Which operators carry a lower bound: 9 electrons in 6 orbitals of the radical CC([NH])=S

The radical C₂H₄NS (SMILES CC([NH])=S, with its heavy atoms numbered from the left). Its heavy atoms lie in the xy plane. Bond lengths in Å: C2–S 1.74. We keep 9 electrons in 6 localized ROHF/cc-pVDZ orbitals of the doublet, and freeze the other 30. Filled in the mean field: 1 = σ(C2–S), 2 = s(S), 3 = sp(N), 4 = pz(S). Half filled: 5 = p(S). Empty: 6 = σ*(C2–S).

Let a_p and b_p remove an up and a down electron from orbital p, and E_pq = a_p†a_q + b_p†b_q. Then H = Σ h_pq E_pq + ½ Σ (pq|rs) (E_pq E_rs − δ_qr E_ps) is defined by these rounded integrals, with h_pq = h_qp and (pq|rs) = (qp|rs) = (rs|pq). Any others are set to zero. That can drop small repulsion integrals. With that and the rounding, this H is only a model of the active space. Energies are in millihartree.
h11 = −3838, h22 = −3627, h33 = −2667, h44 = −3246, h55 = −3241, h66 = −2898, h12 = −258, h13 = 37, h15 = −36, h16 = 158, h23 = −21, h25 = −23, h26 = 161, h35 = 103, h36 = 91, h56 = 10
(11|11) = 654, (11|22) = 368, (11|33) = 254, (11|44) = 407, (11|55) = 398, (11|66) = 547, (22|22) = 560, (22|33) = 167, (22|44) = 456, (22|55) = 465, (22|66) = 375, (33|33) = 724, (33|44) = 189, (33|55) = 196, (33|66) = 270, (44|44) = 459, (44|55) = 413, (44|66) = 378, (55|55) = 468, (55|66) = 375, (66|66) = 519
(12|12) = 18, (13|13) = 5, (14|14) = 31, (15|15) = 23, (16|16) = 127, (24|24) = 87, (25|25) = 94, (26|26) = 44, (34|34) = 2, (35|35) = 12, (36|36) = 16, (45|45) = 25, (46|46) = 19, (56|56) = 20
(11|12) = 35, (11|15) = 7, (11|16) = 49, (11|23) = 9, (11|25) = 2, (11|26) = −71, (11|35) = −21, (11|36) = −33, (22|12) = −7, (22|13) = 11, (22|16) = −84, (22|23) = −5, (22|26) = 33, (22|35) = −31, (22|36) = −25, (22|56) = −6, (33|12) = 4, (33|13) = −12, (33|15) = 9, (33|16) = 47, (33|23) = 5, (33|25) = 11, (33|26) = −22, (33|35) = 64, (33|36) = 69, (33|56) = 10, (44|12) = 21, (44|13) = 9, (44|15) = 2, (44|16) = −60, (44|23) = 2, (44|26) = −19, (44|35) = −25, (44|36) = −23, (44|56) = −4, (55|12) = 19, (55|13) = 8, (55|16) = −65, (55|26) = −15, (55|35) = −30, (55|36) = −21, (55|56) = −5, (66|12) = 14, (66|13) = −4, (66|15) = 6, (66|16) = 62, (66|23) = 6, (66|26) = −45, (66|35) = −14, (66|36) = −27
(12|13) = 2, (12|16) = −16, (12|23) = 3, (12|26) = −24, (12|35) = −3, (13|15) = −6, (13|16) = −15, (13|25) = −5, (13|35) = −2, (13|56) = 3, (14|24) = 25, (14|34) = 2, (14|46) = −19, (15|16) = 3, (15|23) = −2, (15|25) = 22, (15|35) = 3, (15|36) = 2, (15|56) = −19, (16|23) = 2, (16|26) = −13, (16|35) = 11, (16|56) = 3, (23|25) = −8, (23|26) = −5, (23|56) = 2, (24|34) = 2, (24|46) = −19, (25|26) = −3, (25|35) = 2, (25|36) = 4, (25|56) = −19, (26|36) = 2, (34|45) = −3, (34|46) = −2, (35|36) = 12

E₀ is the lowest energy of this finite-basis H for 9 electrons with total spin 1/2. ⟨H⟩ is linear in the moments γ_pq = ⟨E_pq⟩ and Γ(pq|rs) = ⟨E_pq E_rs⟩ − δ_qr γ_ps, the spin-free one- and two-electron reduced density matrices (RDMs). As H is real, we can take the state to be real, with γ_pq = γ_qp and Γ(pq|rs) = Γ(rs|pq) = Γ(qp|sr). Minimizing ⟨H⟩ over all values of the moments that meet a chosen set of necessary conditions is a semidefinite program, and gives a lower bound (the variational 2-RDM method, or bootstrap).

Our operators are the excitations E_pq, the triplet excitations M_pq = √6 b_p†a_q, the singlet pairs S_pq = b_q a_p + b_p a_q, the triplet pairs T_pq = √6 a_q a_p, the hole pairs S† and T†, and c_p = √2 a_p and c†. The square roots only clear fractions. Averaging a state over all directions of its spin leaves γ and Γ unchanged, so we always do so, for trial states too. Then γ and Γ determine the averages of our operators' products. Normal ordering gives
⟨E_pq†E_rs⟩ = δ_pr γ_qs + Γ(qp|rs)
⟨M_pq†M_rs⟩ = 3δ_pr γ_qs − Γ(qp|rs) − 2Γ(qs|rp)
⟨S_pq†S_rs⟩ = Γ(pr|qs) + Γ(ps|qr)
⟨T_pq†T_rs⟩ = Γ(pr|qs) − Γ(ps|qr)
For holes, add 2δ_pq w_rs + 2δ_rs w_pq − δ_ps w_rq − δ_rq w_ps to each Γ(pq|rs), where w = δ − γ.

The N-representability conditions that we impose are:
- Sum rules, two for the number of electrons and one for the total spin: R = Σ γ_pp − 9, R_pq = Σ_r Γ(pq|rr) − 8γ_pq and V = Σ Γ(pq|qp) + 24 are zero.
- Box bounds: 0 ≤ γ_pp ≤ 2, 0 ≤ Γ(pp|qq) ≤ 4, and any other γ is within ±1 and Γ within ±2.
- ⟨A†A⟩ ≥ 0 for each single operator A above.
- The square O†O has ⟨O†O⟩ ≥ 0 for every real combination O of the operators in a chosen basis, so that their moment matrix ⟨A†B⟩ is positive semidefinite. It has a block for each type of operator, and the constant 1 counts as type E. Complete blocks give the P (S, T), Q (S†, T†) and G (E, M) conditions.

This H is small enough to diagonalize, so we do that first. To make a trial state, we take the main kets of the exact lowest state, and optimize and round their amplitudes. This trial state, which we don't normalize, gives an upper bound. In its kets, pq creates the singlet pair a_p†b_q† + a_q†b_p†, pp creates a_p†b_p†, and a lone p creates a_p†.
ψ = 500|11 22 33 44 5⟩ − 41|22 33 44 66 5⟩ − 12|11 33 44 66 5⟩ − 12|22 33 44 56 1⟩ − 10|12 33 44 66 5⟩ − 10|22 33 44 55 1⟩ + 9|11 33 44 55 2⟩ − 7|11 22 33 66 5⟩ + 6|11 25 33 44 6⟩ − 5|16 22 33 44 5⟩ + 4|11 22 44 55 6⟩ − 4|11 22 44 66 5⟩ + 4|16 22 44 55 3⟩
Its energy is U ≈ −17745.824, and its correlation energy, counted from its first ket, is 13.8. The orbitals hold 1.98, 2.00, 2.00, 2.00, 1.00 and 0.02 electrons. By the gap we mean U minus the lower bound, and by a gain or loss a rise or fall of the lower bound. We also use E₀ to judge our progress and decide when to stop.

We start with all 157 operators in the basis. The bound is then −17747.174, and the gap is 1.350. Adding the T1 and T2 conditions as well, ⟨O†O + OO†⟩ ≥ 0 for every cubic O, would leave 0.193. The question is which of our operators the bound needs, if we let the gap grow to a limit of about 8.4. Choices are made before rounding, and ties or very near ties are broken arbitrarily. Gains, losses and computed bounds follow from the rounded gaps, so a very small gain or loss shows as zero. Moments, matrix entries, weights and other diagnostics are each rounded from unrounded values, so they can disagree in the last digits, or show as zero when small. Numbers are computed in floating point unless they are called proved. Proved bounds are rounded outwards, and the windows between them come from the printed numbers, as do percentages. By the minimizer we mean the optimal moments, taken near their analytic centre if they aren't unique.

Leaving aside the smallest blocks:
block | operators | gap without it | gap with no other block
E | 37 | 3.14 | 57.5
M | 36 | 2.877 | 156.9
S | 21 | 1.697 | 2912
S† | 21 | 24.51 | 1765
T | 15 | 1.350 | 7448
T† | 15 | 1.702 | 6875

The dual solution is a certificate: it writes ⟨H⟩ as the bound plus nonnegative terms, such as weighted squares. A term's slack is its value in ψ, so the slacks add up to the gap and show where the bound, or ψ, falls short. In a tight certificate, an operator's square can therefore have a large weight only if the operator nearly annihilates ψ. A certificate's split into squares isn't unique, so squares that we quote in different places can come from different splits.

These are some of the certificate's main squares:
weight | operator | slack
181 | S25† + 0.31 S15† + 0.24 S36† − 0.08 S23† + … | 0.10
176 | M16 + 0.41 M26 − 0.18 M66 − 0.12 M11 + … | 0.19
145 | E16 − 0.87 E26 + 0.24 E35 + 0.87 + … | 0.03
70 | S22† + 0.45 S11† + 0.2 S26† − 0.16 S12† + … | 0.01
66 | E21 + 0.59 E11 + 0.42 E66 − 1.56 + … | 0.06
54 | M26 + 0.39 M66 + 0.28 M35 − 0.24 M11 + … | 0.06
22 | S66 + 0.17 S55 + 0.08 S11 + 0.08 S56 + … | 0.03
Since S25† puts an electron into the nearly full s(S), it nearly annihilates ψ, and its square averages to only 0.0015 there.
Since M16 puts an electron into the nearly full σ(C2–S), it nearly annihilates ψ, and its square averages to only 0.044 there.
The sum E11 + E66 counts the electrons in σ(C2–S) and σ*(C2–S) together, and that number fluctuates much less than its parts: its variance is 0.0048 in ψ, against 0.029 for E11 alone.

Losses from leaving out sum rules instead: the R_pp → 0.190; the other R_pq → 0.000; the spin rules → 0.002; all but R → 0.248.

We first remove the whole of blocks T, c and c†, which leaves a gap of 1.350. We then try removing each operator in turn, and drop E23, E24, E25, E33, E34, E42, E43, E45, E54, M14, M24, M32, M34, M41, M42, M43, M45, M46, M54, M64, S13, S14, S15, S16, S23, S24, S25, S26, S34, S35, S36, S45, S46, S56, S34†, S46†, T12†, T34† and T46†, which add little. That leaves a gap of 1.391. From here we remove one operator at a time. Removing an operator is like adding an infinite ε to its diagonal entry in the moment matrix. As ε grows, the bound falls at the rate Z, the operator's diagonal entry in the certificate's Gram matrix. But Z shrinks as other operators take over, at first over the range r = −Z/(dZ/dε). So Zr is a rough guide to the loss. It is usually too low, and far too low if the others can't take over fully. One extra solve gives Z and r for every operator, from the interior-point solver's Hessian on the central path at a barrier weight of gap/200. The first time, we try every removal by solving again. After that we try the four with the least Zr, five at random, and those that lost least when last tried. We take the one that loses least, and the tables show it with a random sample of the others that we tried.

Next we remove these, with the gap after each: E14 → 1.393; E41 → 1.393; E22 → 1.397; E65 → 1.404; E13 → 1.411; E32 → 1.418; S33 → 1.426; M33 → 1.436; T45† → 1.446; S45† → 1.449; E15 → 1.457; the constant → 1.466; M13 → 1.481; E31 → 1.497.

With 77 operators left, the gap is 1.497. We try 9 removals, and show 8.
operator | Z | r | Zr | loss
E46 | 16 | 0.0025 | 0.040 | 0.019
E64 | 0.020 | 0.87 | 0.017 | 0.019
M11 | 10 | 0.0075 | 0.075 | 0.234
M15 | 1.0 | 0.016 | 0.016 | 0.021
M25 | 3.5 | 0.0060 | 0.021 | 0.886
M56 | 0.89 | 0.015 | 0.013 | 0.026
S12 | 0.049 | 0.79 | 0.039 | 0.036
S24† | 151 | 0.0018 | 0.27 | 0.283
We remove E46, which moves an electron from σ*(C2–S) to pz(S).
The new minimizer has Γ(46|46) = −0.063 (−0.03 in ψ; coefficient 19 in ⟨H⟩, counting every term with this moment), γ44 = 2.00, γ66 = 0.0189 and Γ(46|64) = −0.0179. For O = E46 + 0.03 E64,
⟨O†O⟩ = [γ66 + Γ(46|64)] + 0.0009[γ44 + Γ(46|64)] + 0.06Γ(46|46) = 0.00100 + 0.00178 − 0.00378 = −0.00100, against 0.00051 in ψ.

Next we remove these, with the gap after each: E64 → 1.516; M15 → 1.531; M22 → 1.550; E12 → 1.569; E21 → 1.585; E52 → 1.598; M52 → 1.617.

With 69 operators left, the gap is 1.617. We try 10 removals, and show 6.
operator | Z | r | Zr | loss
M12 | 6.4 | 0.033 | 0.21 | 0.393
M23 | 1.4 | 0.016 | 0.022 | 8.00
M53 | 0.011 | 2.0 | 0.022 | 0.031
S12 | 0.051 | 0.81 | 0.041 | 0.038
S15† | 28 | 0.015 | 0.42 | 1.80
T36† | 57 | 0.011 | 0.63 | 0.279
We remove M53, which moves an electron from sp(N) to p(S) and flips its spin.

Next we remove these, with the gap after each: S12 → 1.683; S22 → 1.711; E51 → 1.732; S44 → 1.758; E36 → 1.787.

With 63 operators left, the gap is 1.787. We try 10 removals, and show 5.
operator | Z | r | Zr | loss
E35 | 12 | 0.0027 | 0.032 | 0.153
E63 | 0.013 | 1.5 | 0.020 | 0.017
M23 | 1.4 | 0.020 | 0.028 | 8.00
M55 | 0.37 | 4.6 | 1.7 | 2.35
M62 | 0.13 | 3.6 | 0.47 | 0.746
We remove E63, which moves an electron from sp(N) to σ*(C2–S).

Next we remove these, with the gap after each: E66 → 1.850; E44 → 1.895.

With 60 operators left, the gap is 1.895. We try 13 removals, and show 7.
operator | Z | r | Zr | loss
E55 | 1.6 | 0.079 | 0.13 | 2.39
M23 | 1.4 | 0.021 | 0.029 | 8.00
M56 | 3.6 | 0.047 | 0.17 | 2.86
M63 | 0.013 | 6.6 | 0.086 | 0.182
S11 | 0.064 | 1.2 | 0.077 | 0.090
S44† | 94 | 0.18 | 17 | 615
T15† | 16 | 0.023 | 0.37 | 1.12
We remove S11, which takes a singlet pair from σ(C2–S).
The new minimizer has Γ(56|56) = −0.0165 (0.000 in ψ; coefficient 20 in ⟨H⟩), Γ(11|11) = 1.98, Γ(15|15) = 0.001, Γ(16|16) = −0.166, Γ(55|55) = 0.014 and Γ(66|66) = 0.019. For O = S66 + 0.8 S55 + 0.1 S11,
⟨O†O⟩ = 2Γ(66|66) + 1.28Γ(55|55) + 0.02Γ(11|11) + 3.2Γ(56|56) + 0.4Γ(16|16) + 0.32Γ(15|15) = 0.038 + 0.018 + 0.040 − 0.053 − 0.066 + 0.000 = −0.023, against 0.010 in ψ.

Next we remove E35, which leaves a gap of 2.101.

With 58 operators left, the gap is 2.101. We try 13 removals, and show 7.
operator | Z | r | Zr | loss
E56 | 10 | 0.012 | 0.12 | 0.173
M23 | 1.5 | 0.021 | 0.032 | 8.01
M51 | 0.067 | 2.4 | 0.16 | 0.317
M63 | 0.014 | 6.9 | 0.10 | 0.207
M65 | 0.011 | 3.7 | 0.041 | 0.369
S33† | 255 | 0.031 | 7.9 | 865
S44† | 95 | 0.18 | 17 | 616
We remove E56, which moves an electron from σ*(C2–S) to p(S).
The new minimizer has Γ(55|56) = 0.06 (0.00 in ψ; coefficient −10 in ⟨H⟩) and γ56 = 0.05 (0.00 in ψ; coefficient 20 in ⟨H⟩). For A = E56, B = E55 and C = E11,
⟨A†A⟩ = γ66 + Γ(56|65) = 0
⟨A†B⟩ = γ56 + Γ(55|56) = 0.111, ⟨B†B⟩ = γ55 + Γ(55|55) = 1.02
⟨A†C⟩ = Γ(11|56) = 0.11, ⟨B†C⟩ = Γ(11|55) = 1.99, ⟨C†C⟩ = γ11 + Γ(11|11) = 3.96
So O = A − 0.8B + 0.35C has ⟨O†O⟩ = −0.077, against 0.024 in ψ.

With 57 operators left, the gap is 2.274. We try 12 removals, and show 6.
operator | Z | r | Zr | loss
E11 | 0.21 | 0.25 | 0.053 | 0.200
E62 | 0.25 | 1.1 | 0.28 | 0.404
M25 | 2.0 | 0.018 | 0.036 | 9.19
M63 | 0.014 | 6.6 | 0.092 | 0.206
S11† | 29 | 0.010 | 0.29 | 144.5
T26† | 43 | 0.013 | 0.56 | 0.434
We remove E11, which counts the electrons in σ(C2–S). That makes T56† matter more: its loss rises from 0.308 to 1.37.
The new minimizer has Γ(11|26) = 0.01 (−0.02 in ψ; coefficient −142 in ⟨H⟩) and Γ(16|55) = 0.017 (0.003 in ψ; coefficient −130 in ⟨H⟩). For A = E55, B = E26, C = E16 and D = E11,
⟨A†A⟩ = γ55 + Γ(55|55) = 1.019
⟨A†B⟩ = Γ(26|55) = −0.018, ⟨B†B⟩ = γ66 + Γ(26|62) = 0.003
⟨A†C⟩ = Γ(16|55) = 0.017, ⟨B†C⟩ = Γ(16|62) = −0.004, ⟨C†C⟩ = γ66 + Γ(16|61) = 0.017
⟨A†D⟩ = Γ(11|55) = 1.992, ⟨B†D⟩ = Γ(11|26) = 0.014, ⟨C†D⟩ = γ16 + Γ(11|16) = −0.025, ⟨D†D⟩ = γ11 + Γ(11|11) = 3.96
So O = A + 0.9B − 0.7C − 0.5D has ⟨O†O⟩ = −0.054, against 0.023 in ψ.

With 56 operators left, the gap is 2.474. We try 17 removals, and show 9.
operator | Z | r | Zr | loss
E53 | 0.39 | 2.7 | 1.1 | 1.58
M11 | 18 | 0.015 | 0.27 | 0.88
M25 | 2.1 | 0.019 | 0.040 | 9.17
M35 | 3.7 | 0.013 | 0.048 | 12.31
M51 | 0.079 | 2.2 | 0.17 | 0.341
M63 | 0.014 | 7.0 | 0.10 | 0.224
M65 | 0.088 | 10 | 0.88 | 5.40
S55† | 84 | 0.012 | 1.0 | 356
T16† | 39 | 0.012 | 0.47 | 0.436
We remove M63, which moves an electron from sp(N) to σ*(C2–S) and flips its spin.
The new minimizer has Γ(33|66) = 0.040 (0.035 in ψ) and Γ(16|36) = −0.05 (0.00 in ψ; coefficient 0 in ⟨H⟩). For A = M36, B = M51, C = M61 and D = M63,
⟨A†A⟩ = 3γ66 − 2Γ(33|66) − Γ(36|63) = 0.00581
⟨A†B⟩ = −Γ(15|36) − 2Γ(16|35) = 0.0632, ⟨B†B⟩ = 3γ11 − 2Γ(11|55) − Γ(15|51) = 2.95
⟨A†C⟩ = −3Γ(16|36) = 0.1395, ⟨B†C⟩ = −2Γ(11|56) − Γ(15|61) = −0.17, ⟨C†C⟩ = 3γ11 − 2Γ(11|66) − Γ(16|61) = 5.93
⟨A†D⟩ = −3Γ(36|36) = 0.098, ⟨B†D⟩ = −2Γ(13|65) − Γ(15|63) = 0.00, ⟨C†D⟩ = 3γ13 − 2Γ(13|66) − Γ(16|63) = 0.00, ⟨D†D⟩ = 3γ33 − 2Γ(33|66) − Γ(36|63) = 5.93
So O = A − 0.02B − 0.02C − 0.017D has ⟨O†O⟩ = −0.00050, against 0.0035 in ψ.

Next we remove M51, which leaves a gap of 3.00.

With 54 operators left, the gap is 3.00. We try 13 removals, and show 6.
operator | Z | r | Zr | loss
E62 | 0.28 | 1.2 | 0.34 | 0.45
M25 | 2.9 | 0.012 | 0.035 | 27.8
M35 | 4.1 | 0.017 | 0.070 | 12.29
M62 | 0.14 | 4.1 | 0.57 | 0.95
T14† | 14 | 0.014 | 0.20 | 0.51
T26† | 49 | 0.019 | 0.93 | 0.55
We remove E62, which moves an electron from s(S) to σ*(C2–S).
The new minimizer has Γ(26|62) = −0.0184 (−0.0158 in ψ; coefficient 44 in ⟨H⟩) and Γ(26|55) = −0.042 (−0.012 in ψ; coefficient −30 in ⟨H⟩). For A = E26, B = E55, C = E62 and D = E61,
⟨A†A⟩ = γ66 + Γ(26|62) = 0.0037
⟨A†B⟩ = Γ(26|55) = −0.042, ⟨B†B⟩ = γ55 + Γ(55|55) = 1.03
⟨A†C⟩ = Γ(26|26) = −0.068, ⟨B†C⟩ = Γ(26|55) = −0.04, ⟨C†C⟩ = γ22 + Γ(26|62) = 1.98
⟨A†D⟩ = Γ(16|26) = 0.046, ⟨B†D⟩ = Γ(16|55) = 0.02, ⟨C†D⟩ = γ12 + Γ(16|62) = 0.00, ⟨D†D⟩ = γ11 + Γ(16|61) = 1.98
So O = A + 0.04B + 0.04C − 0.02D has ⟨O†O⟩ = −0.0015, against 0.0013 in ψ.

With 53 operators left, the gap is 3.45. We try 13 removals, and show 8.
operator | Z | r | Zr | loss
M25 | 2.9 | 0.014 | 0.041 | 27.8
M35 | 4.1 | 0.019 | 0.078 | 12.24
S55 | 1.0 | 0.17 | 0.17 | 0.30
S66 | 3.4 | 0.042 | 0.14 | 0.30
S25† | 205 | 0.0064 | 1.3 | 6.53
T14† | 17 | 0.014 | 0.24 | 0.61
T24† | 110 | 0.0036 | 0.40 | 0.61
T35† | 97 | 0.00094 | 0.091 | 44.3
We remove S55, which takes a singlet pair from p(S).
The new minimizer has Γ(56|56) = −0.072 (0.00 in ψ; coefficient 20 in ⟨H⟩), Γ(55|55) = 0.01 and Γ(66|66) = 0.02. For O = S55 + S66,
⟨O†O⟩ = 2Γ(55|55) + 2Γ(66|66) + 4Γ(56|56) = 0.02 + 0.04 − 0.29 = −0.23, against 0.037 in ψ.

Next we remove S66, which leaves a gap of 3.75.

With 51 operators left, the gap is 3.75. We try 11 removals, and show 6.
operator | Z | r | Zr | loss
E26 | 41 | 0.0055 | 0.23 | 0.36
E61 | 1.3 | 0.67 | 0.87 | 1.51
M23 | 1.9 | 0.027 | 0.051 | 8.00
S23† | 105 | 0.0025 | 0.26 | 156.8
T26† | 42 | 0.022 | 0.92 | 0.52
T35† | 95 | 0.00092 | 0.087 | 44.3
We remove E26, which moves an electron from σ*(C2–S) to s(S).
The new minimizer has Γ(26|55) = −0.09 (−0.01 in ψ; coefficient −30 in ⟨H⟩) and Γ(26|62) = −0.021 (−0.016 in ψ; coefficient 44 in ⟨H⟩). For A = E26 and B = E55,
⟨A†A⟩ = γ66 + Γ(26|62) = 0.0028
⟨A†B⟩ = Γ(26|55) = −0.090, ⟨B†B⟩ = γ55 + Γ(55|55) = 1.02
So O = A + 0.1B has ⟨O†O⟩ = −0.0050, against 0.010 in ψ.

With 50 operators left, the gap is 4.11. We try 12 removals, and show 6.
operator | Z | r | Zr | loss
M21 | 10 | 0.014 | 0.14 | 20.92
M25 | 4.2 | 0.019 | 0.080 | 27.9
M35 | 4.7 | 0.018 | 0.085 | 12.27
S12† | 50 | 0.0083 | 0.42 | 251.5
T14† | 12 | 0.010 | 0.12 | 0.33
T26† | 40 | 0.049 | 2.0 | 0.88
We remove T14†, which puts a triplet pair into σ(C2–S) and pz(S).
The new minimizer has γ12 = 0.0074 (0.0041 in ψ; coefficient −516 in ⟨H⟩) and Γ(11|44) = 3.949 (3.968 in ψ). For A = T14† and B = T24†,
⟨A†A⟩ = 6 − 3γ11 − 3γ44 + Γ(11|44) − Γ(14|41) = 0
⟨A†B⟩ = −3γ12 + Γ(12|44) − Γ(14|42) = −0.009, ⟨B†B⟩ = 6 − 3γ22 − 3γ44 + Γ(22|44) − Γ(24|42) = 0
So O = A + B has ⟨O†O⟩ = −0.018, against 0 in ψ.

Next we remove these, with the gap after each: T24† → 4.44; S14† → 4.75; S24† → 4.75.

With 46 operators left, the gap is 4.75. We try 11 removals, and show 5.
operator | Z | r | Zr | loss
M65 | 0.11 | 3.3 | 0.36 | 4.69
M66 | 27 | 0.28 | 7.6 | 145.3
S66† | 1.3 | 3.1 | 4.0 | 72.9
T15† | 3.8 | 0.016 | 0.061 | 3.88
T26† | 18 | 0.035 | 0.63 | 0.36
We remove T26†, which puts a triplet pair into s(S) and σ*(C2–S).
The new minimizer has γ66 = 0.028 (0.018 in ψ) and γ12 = 0.011 (0.004 in ψ; coefficient −516 in ⟨H⟩). For A = T16† and B = T26†,
⟨A†A⟩ = 6 − 3γ11 − 3γ66 + Γ(11|66) − Γ(16|61) = 0.011
⟨A†B⟩ = −3γ12 + Γ(12|66) − Γ(16|62) = −0.027, ⟨B†B⟩ = 6 − 3γ22 − 3γ66 + Γ(22|66) − Γ(26|62) = 0.013
So O = A + B has ⟨O†O⟩ = −0.030, against 0.0039 in ψ.

With 45 operators left, the gap is 5.11. We try 13 removals, and show 7.
operator | Z | r | Zr | loss
E53 | 0.35 | 1.5 | 0.53 | 0.76
M23 | 1.6 | 0.056 | 0.090 | 16.03
S16† | 203 | 0.020 | 4.1 | 167.4
S23† | 67 | 0.0014 | 0.094 | 187.9
S25† | 185 | 0.0057 | 1.1 | 16.50
T16† | 9.3 | 0.044 | 0.41 | 4.47
T35† | 86 | 0.00092 | 0.079 | 44.4
We remove E53, which moves an electron from sp(N) to p(S). That makes T56† matter more: its loss rises from 8.67 to 12.56.
The new minimizer has Γ(16|35) = −0.142 (−0.02 in ψ; coefficient 22 in ⟨H⟩), γ11 = 1.98, γ33 = 1.99, γ66 = 0.027, Γ(16|16) = −0.174, Γ(16|53) = 0.00, Γ(16|61) = −0.010 and Γ(35|53) = −1.01. For O = E16 + 0.1 E53 + 0.1 E61,
⟨O†O⟩ = [γ66 + Γ(16|61)] + 0.01[γ33 + Γ(35|53)] + 0.01[γ11 + Γ(16|61)] + 0.2Γ(16|35) + 0.2Γ(16|16) + 0.02Γ(16|53) = 0.0170 + 0.0098 + 0.0197 − 0.0284 − 0.0348 + 0.0000 = −0.0167, against 0.0086 in ψ.

Next we remove these, with the gap after each: E61 → 6.66; E16 → 6.78; E55 → 6.78.

With 41 operators left, the gap is 6.78. We try 11 removals, and show 6.
operator | Z | r | Zr | loss
M12 | 11 | 0.075 | 0.83 | 1.52
M21 | 78 | 0.13 | 10 | 102.8
M23 | 1.5 | 0.073 | 0.11 | 15.98
M25 | 5.6 | 0.057 | 0.32 | 31.7
M36 | 12 | 0.015 | 0.18 | 11.15
S15† | 42 | 0.034 | 1.4 | 48.7
We remove M12, which moves an electron from s(S) to σ(C2–S) and flips its spin. That makes S11† matter more: its loss rises from 183.2 to 300.
The new minimizer has γ26 = −0.043 (−0.012 in ψ; coefficient 322 in ⟨H⟩) and γ16 = 0.023 (0.003 in ψ; coefficient 316 in ⟨H⟩). For A = M16, B = M12, C = M11 and D = M61,
⟨A†A⟩ = 3γ66 − 2Γ(11|66) − Γ(16|61) = 0.074
⟨A†B⟩ = 3γ26 − 2Γ(11|26) − Γ(12|61) = −0.042, ⟨B†B⟩ = 3γ22 − 2Γ(11|22) − Γ(12|21) = 0.087
⟨A†C⟩ = 3γ16 − 3Γ(11|16) = 0.000, ⟨B†C⟩ = 3γ12 − 3Γ(11|12) = 0.036, ⟨C†C⟩ = 3γ11 − 3Γ(11|11) = 0.046
⟨A†D⟩ = −3Γ(16|16) = 0.583, ⟨B†D⟩ = −3Γ(12|16) = 0.00, ⟨C†D⟩ = −3Γ(11|16) = −0.07, ⟨D†D⟩ = 3γ11 − 2Γ(11|66) − Γ(16|61) = 5.86
So O = A + 0.6B − 0.5C − 0.1D has ⟨O†O⟩ = −0.020, against 0.018 in ψ.

Every removal that we try now would take the gap past our limit, so we stop. A check of all the removals shows that the cheapest, of M55, would raise it to 10.67. We end with these 40 operators, for which the bound is −17754.12 and the gap is 8.30:
Block M: M11, M16, M21, M23, M25, M26, M31, M35, M36, M44, M55, M56, M61, M62, M65, M66
Block S†: all but S14†, S24†, S34†, S45† and S46†
Block T†: T13†, T15†, T16†, T23†, T25†, T35†, T36†, T56†

Losses don't add. Two operators that can stand in for each other lose more together than the sum, and two that need each other lose less. We try a random 40 of the 540 pairs that share an orbital or a block. These are the three that lose most relative to the sum, the two that lose least, and three more at random:
A | B | without A | without B | without both
M11 | M44 | 201.3 | 288.3 | 433
M16 | M61 | 123.5 | 9.53 | 348
M16 | S11† | 123.5 | 300 | 1197
M31 | T13† | 20.60 | 45.2 | 487
S15† | T25† | 80.5 | 8.03 | 86.3
S22† | S33† | 706 | 944 | 1654
S33† | T36† | 944 | 53.4 | 1003
T13† | T23† | 45.2 | 120.8 | 150.8

The sum-of-squares certificate for the conditions that we chose, rounded to rational numbers and verified in exact arithmetic, proves E₀ ≥ −17754.13. These are some of its main squares:
weight | operator | slack
274 | S16† − 0.37 S12† + 0.26 S26† − 0.09 S36† + … | 0.2
247 | S33† + 0.18 S36† + 0.18 S35† − 0.04 S13† + … | 0.1
186 | S25† + 0.13 S36† + 0.08 S15† − 0.08 S13† + … | 0.1
155 | M16 − 0.24 M66 − 0.22 M11 − 0.17 M21 + … | 0.6
119 | S26† − 0.39 S11† + 0.21 S22† − 0.14 S13† + … | 0.3
107 | M26 − 0.38 M11 + 0.16 M35 + 0.12 M66 + … | 0.6

With the trial state, we have proved −17754.13 ≤ E₀ ≤ −17745.82, a window of 8.31, or 60% of ψ's correlation energy. Our earlier diagonalization gave E₀ ≈ −17745.99, so the lower bound is off by 8.14 and the upper by 0.17.